A waveguide of width 3 with two bulges

x | 0 | 1 | 3 | 6 | 9 | 11 | 12 | 15 | 16 | 19 | 20 | 21 | 23
ceiling | 3 | 6 | 4 | 4 | 1 | 2 | 4 | 2 | 2 | 2 | 2 | 1 | 2
floor | 0 | 1 | 2 | 2 | 0 | 1 | 0 | 0 | 1 | 0 | 0 | 0 | −1

Two hard walls run straight between these heights, and level beyond them. Bound the eigenvalues λₙ of −∇² below the continuum.

Bounds are rounded outwards (lower ones down, upper ones up).

The continuum's edge is π²/9 = 1.096623. A cross-section of width w costs at least V = π²/w², so the lowest level of −f″ + Vf is a lower bound. Trial states f(x) times the local transverse ground state instead see W = V + (π²(a² + ab + b²)/3 + (a − b)²/4)/w², where a and b are the floor's and ceiling's slopes. So every level of −f″ + Wf is an upper bound (Born–Huang).

x | w | a, b | Ww²
0 to 1 | 3 to 5 | 1, 3 | 16π²/3 + 1 = 53.64
1 to 3 | 5 to 2 | 1/2, −1 | 5π²/4 + 9/16 = 12.90
3 to 6 | 2 | 0, 0 | π² = 9.870
6 to 9 | 2 to 1 | −2/3, −1 | 46π²/27 + 1/36 = 16.84
9 to 11 | 1 | 1/2, 1/2 | 5π²/4 = 12.34
11 to 12 | 1 to 4 | −1, 2 | 2π² + 9/4 = 21.99
12 to 15 | 4 to 2 | 0, −2/3 | 31π²/27 + 1/9 = 11.44
15 to 16 | 2 to 1 | 1, 0 | 4π²/3 + 1/4 = 13.41
16 to 19 | 1 to 2 | −1/3, 0 | 28π²/27 + 1/36 = 10.26
19 to 20 | 2 | 0, 0 | π² = 9.870
20 to 21 | 2 to 1 | 0, −1 | 4π²/3 + 1/4 = 13.41
21 to 23 | 1 to 3 | −1/2, 1/2 | 13π²/12 + 1/4 = 10.94

At the energy edge − κ², the solution that decays on the left starts with f′/f = κ. By Sturm, a level lies lower exactly if f has a node or ends with f′/f < −κ. In unit steps, integrate with each step's least V at κ = 0.51, and with its largest W at κ = 0. The integration carries unrounded values.

to x | w there | least V | f′/f | largest W | f′/f
1 | 5 | 0.395 | −0.007 | 5.960 | 2.152
2 | 7/2 | 0.395 | −0.532 | 1.053 | 0.662
3 | 2 | 0.806 | −1.216 | 3.225 | 1.401
4 | 2 | 2.467 | −0.669 | 2.467 | 1.191
5 | 2 | 2.467 | 0.768 | 2.467 | 1.173
6 | 2 | 2.467 | 1.229 | 2.467 | 1.171
7 | 5/3 | 2.467 | 1.273 | 6.063 | 2.213
8 | 4/3 | 3.553 | 1.633 | 9.474 | 2.892
9 | 1 | 5.552 | 2.163 | 16.843 | 3.968
10 | 1 | 9.870 | 3.003 | 12.337 | 3.353
11 | 1 | 9.870 | 3.006 | 12.337 | 3.353
12 | 4 | 0.617 | 0.652 | 21.989 | 4.6
13 | 10/3 | 0.617 | 0.243 | 1.030 | 0.793
14 | 8/3 | 0.888 | 0.237 | 1.609 | 0.734
15 | 2 | 1.388 | 0.587 | 2.861 | 1.275
16 | 1 | 2.467 | 1.206 | 13.409 | 3.506
17 | 4/3 | 5.552 | 2.155 | 10.263 | 3.029
18 | 5/3 | 3.553 | 1.665 | 5.773 | 2.172
19 | 2 | 2.467 | 1.303 | 3.695 | 1.631
20 | 2 | 2.467 | 1.279 | 2.467 | 1.208
21 | 1 | 2.467 | 1.277 | 13.409 | 3.506
22 | 2 | 2.467 | 1.277 | 10.942 | 3.138
23 | 3 | 1.097 | 0.697 | 2.736 | 1.366

The first ends above −0.51 with no node, so no level is below 0.8365. The second fails to show binding. These and finer steps give these levels, where with V only the first is a bound:

step | levels with V | with W
1 | 0.8392 | unbound
1/4 | 0.9499 | unbound
1/32 | 0.9908 | unbound

Neumann cuts at x = 0 and 23 leave level 1 at or above 1.435, so no level lies below the edge. The stepped V also has one spurious level.